Casimir inequalities for a spin-(1, ½, ½, ½) Heisenberg strip with four sites and two triangles per cell

Each cell n ∈ ℤ has spins aₙ, bₙ, cₙ and dₙ of lengths 1, ½, ½ and ½ (ħ = 1), and

H = Σₙ [2 (aₙ·bₙ + bₙ·cₙ + cₙ·dₙ) + aₙ·cₙ + bₙ·dₙ + 3 cₙ·aₙ₊₁].

Bound the ground-state energy per cell, e, in exact rationals by adding angular momenta.

Bounds and percentage ranges are rounded outwards (lower ends down, upper ends up), but a fraction's decimal after ≈ is rounded to the nearest. The gap and percentages come from the printed bounds.

Averaged over n, let x = ⟨aₙ·bₙ⟩, y = ⟨aₙ·cₙ⟩, z = ⟨bₙ·cₙ⟩, u = ⟨bₙ·dₙ⟩, v = ⟨cₙ·dₙ⟩ and w = ⟨cₙ·aₙ₊₁⟩, so that e = 2x + y + 2z + u + 2v + 3w. A block here is two groups of spins, with one coupling inside each and one between them. The pairs in a group of total length A add up to [A(A + 1) − Σs(s + 1)]/2, and groups of lengths A ≥ B have a scalar product in [−B(A + 1), AB]. A block's lowest level is a linear inequality on the means, and a linear program combines these.

Single bonds give x ≥ −1, y ≥ −1, z ≥ −3/4, u ≥ −3/4, v ≥ −3/4 and w ≥ −1, so e ≥ −2 − 1 − 3/2 − 3/4 − 3/2 − 3 = −39/4 = −9.75.

Blocks of three spins:
- With b₁ + c₁ of length 0 or 1, a₁·(b₁ + c₁) + 2 b₁·c₁ is at least 0 − 3/2 = −3/2 or −2 + 1/2 = −3/2, so x + y + 2z ≥ −3/2 (the last optimum had −7/2).
- b₁·(a₁ + d₁) ≥ −½×(3/2 + 1), so x + u ≥ −5/4 (was −7/4).
- c₁·(d₁ + a₂) ≥ −½×(3/2 + 1), so v + w ≥ −5/4 (was −7/4).
Then e = (x + y + 2z) + (x + u) + 2(v + w) + w ≥ −3/2 − 5/4 − 5/2 − 1 = −25/4 = −6.25. An optimal point is x = −5/6, y = −1/2, z = −1/12, u = −5/12, v = −1/4, w = −1.

Blocks of up to four spins:
- With a₁ + c₁ of length ½ or 3/2, 3 b₁·(a₁ + c₁) + a₁·c₁ is at least −9/4 − 1 = −13/4 or −15/4 + 1/2 = −13/4, so 3x + y + 3z ≥ −13/4.
- With b₁ + c₁ of length 0 or 1, 2 (a₁ + d₁)·(b₁ + c₁) + 5 b₁·c₁ is at least 0 − 15/4 = −15/4 or −5 + 5/4 = −15/4, so 2x + 2y + 5z + 2u + 2v ≥ −15/4 (was −53/12).
- c₁·(a₁ + a₂) ≥ −½×(2 + 1), so y + w ≥ −3/2.
Then e = (1/3)(3x + y + 3z) + (1/5)(2x + 2y + 5z + 2u + 2v) + (3/5)(x + u) + (4/15)(y + w) + (8/5)(v + w) + (17/15)w ≥ −13/12 − 3/4 − 3/4 − 2/5 − 2 − 17/15 = −367/60 ≈ −6.1167. An optimal point is x = −29/30, y = −1/2, z = 1/20, u = −17/60, v = −1/4, w = −1. Such blocks of five or six gain nothing in x, y, z, u, v and w alone.

Bring in the uncoupled p = ⟨aₙ·dₙ⟩ and q = ⟨cₙ·bₙ₊₁⟩, which must cancel in the end:
- With a₁ + c₁ + d₁ of length 0, 1 or 2, 4 b₁·(a₁ + c₁ + d₁) + a₁·c₁ + a₁·d₁ + c₁·d₁ is at least 0 − 7/4 = −7/4, −4 − 3/4 = −19/4 or −6 + 5/4 = −19/4, so 4x + y + 4z + 4u + v + p ≥ −19/4.
- With a₂ + b₂ of length ½ or 3/2, (c₁ + c₂)·(a₂ + b₂) + a₂·b₂ is at least −1 − 1 = −2 or −5/2 + 1/2 = −2, so x + y + z + w + q ≥ −2.
- With a₁ + b₁ of length ½ or 3/2, −3 d₁·(a₁ + b₁) + a₁·b₁ is at least −3/4 − 1 = −7/4 or −9/4 + 1/2 = −7/4, so x − 3u − 3p ≥ −7/4.
- a₁·d₁ ≤ ½×1, so p ≤ 1/2.
- c₁·b₂ ≤ ½×½, so q ≤ 1/4.
Then e = (1/33)(2x + 2y + 5z + 2u + 2v) + (10/33)(4x + y + 4z + 4u + v + p) + (7/11)(x + y + z + w + q) + (1/11)(x − 3u − 3p) + (18/11)(v + w) + (8/11)w − (1/33)p − (7/11)q ≥ −5/44 − 95/66 − 14/11 − 7/44 − 45/22 − 8/11 − 1/66 − 7/44 = −261/44 ≈ −5.9318. An optimal point is x = −19/22, y = −3/11, z = −5/44, u = −9/44, v = −1/4, w = −1, p = 1/2, q = 1/4.

Bring in the uncoupled r = ⟨cₙ·cₙ₊₁⟩, which must cancel in the end:
- (c₁ + a₂ + b₂ + c₂)² ≥ 3/4 (spin ½ or more) puts its six pairs' sum at or above (3/4 − 3×3/4 − 2)/2, so x + y + z + w + q + r ≥ −7/4.
- With b₂ + c₂ of length 0 or 1, −2 c₁·(b₂ + c₂) + b₂·c₂ is at least 0 − 3/4 = −3/4 or −1 + 1/4 = −3/4, so z − 2q − 2r ≥ −3/4.
Then e = (1/5)x + (1/5)(4x + y + 4z + 4u + v + p) + (4/5)(x + y + z + w + q + r) + (1/5)(x + u) + (2/5)(z − 2q − 2r) + (9/5)(v + w) + (2/5)w − (1/5)p ≥ −1/5 − 19/20 − 7/5 − 1/4 − 3/10 − 9/4 − 2/5 − 1/10 = −117/20 = −5.85. An optimal point is x = −1, y = −1/5, z = 1/20, u = −1/4, v = −1/4, w = −1, p = 1/2, q = 1/4, r = 3/20.

All two-group blocks of up to six among seven consecutive spins (ordered a₁, b₁, c₁, d₁, a₂, …), with 24 unknowns, give e ≥ −5.7727 from 19 inequalities, a separate certificate that is not printed. The uncoupled p, q and r were picked with hindsight, by trying subsets of the means in this program's certificate.

From above, take products of blocks in which two groups at full length are coupled to their least total spin. The projection theorem gives the moments, and a bond between blocks has their product. Periods of 1 and 2 cells were searched.
- Single spins, repeated every cell: point a₁, d₁ up and b₁, c₁ down. Then x = −1/2, y = −1/2, z = 1/4, u = −1/4, v = −1/4 and w = −1/2, so e ≤ −13/4 = −3.25.
- Pairs, repeated every cell: couple a₂ with c₁ to total spin ½, pointing up, so that ⟨c₁·a₂⟩ = −1, ⟨aᶻ₂⟩ = 2/3 and ⟨cᶻ₁⟩ = −1/6; point d₁ up and b₁ down. Then x = −1/3, y = −1/9, z = 1/12, u = −1/4, v = −1/12 and w = −1, so e ≤ −145/36 ≈ −4.0278.
- Up to five spins, repeated every cell: couple d₁ + a₂ (spin 3/2) with c₁ + b₂ (spin 1) to total spin ½, pointing up, so that, for example, ⟨c₁·d₁⟩ = −5/12, ⟨c₁·a₂⟩ = −5/6, ⟨dᶻ₁⟩ = 5/18, ⟨aᶻ₂⟩ = 5/9 and ⟨cᶻ₁⟩ = −1/6. Then x = −5/6, y = −5/54, z = 1/36, u = −5/108, v = −5/12 and w = −5/6, so e ≤ −61/12 ≈ −5.0833.

Numerically, locally translation-invariant density matrices on 10 spins certify e ≥ −5.4146 (1 s for the best cluster tried), and a matrix-product state of bond dimension 32 certifies e ≤ −5.4125 (0.6 s). The gap between the rational bounds −5.7727 (from all two-group blocks) and −61/12 is 0.689, about 13% of |e| ≈ 5.4125. By the numerical bounds, the rational lower bound's own error is 51 to 53% of that gap.

The matrix-product state has x = −0.9500, y = −0.1252, z = 0.0321, u = −0.1853, v = −0.2824, w = −0.9004, p = 0.2949, q = 0.2372 and r = 0.0636 (uncertified). Its excess over −117/20 is the sum of each inequality's slack times its multiplier:

inequality | slack | multiplier | product
x ≥ −1 | 0.0500 | 1/5 | 0.0100
4x + y + 4z + 4u + v + p ≥ −19/4 | 0.2245 | 1/5 | 0.0449
x + y + z + w + q + r ≥ −7/4 | 0.1073 | 4/5 | 0.0858
x + u ≥ −5/4 | 0.1147 | 1/5 | 0.0229
z − 2q − 2r ≥ −3/4 | 0.1805 | 2/5 | 0.0722
v + w ≥ −5/4 | 0.0672 | 9/5 | 0.1210
w ≥ −1 | 0.0996 | 2/5 | 0.0398
p ≤ 1/2 | 0.2051 | 1/5 | 0.0410

These products, from the rounded means, add up to 0.4376.

With coupling J on the w bonds, e = 2x + y + 2z + u + 2v + Jw. Keep to coupled pairs. Other blocks then matter too:
- c₁·(a₁ + d₁) ≥ −½×(3/2 + 1), so y + v ≥ −5/4.
- c₁·(a₁ + d₁ + a₂) ≥ −½×(5/2 + 1), so y + v + w ≥ −7/4.

J | optimal x, y, z, u, v, w | e ≥
0 to 6/5 | −1, −1/2, 1/4, −1/4, −3/4, −1/2 | −15/4 − (1/2)J
6/5 to 8/5 | −1, −1/2, 1/12, −1/4, −1/3, −11/12 | −13/4 − (11/12)J
8/5 to 8 | −29/30, −1/2, 1/20, −17/60, −1/4, −1 | −187/60 − J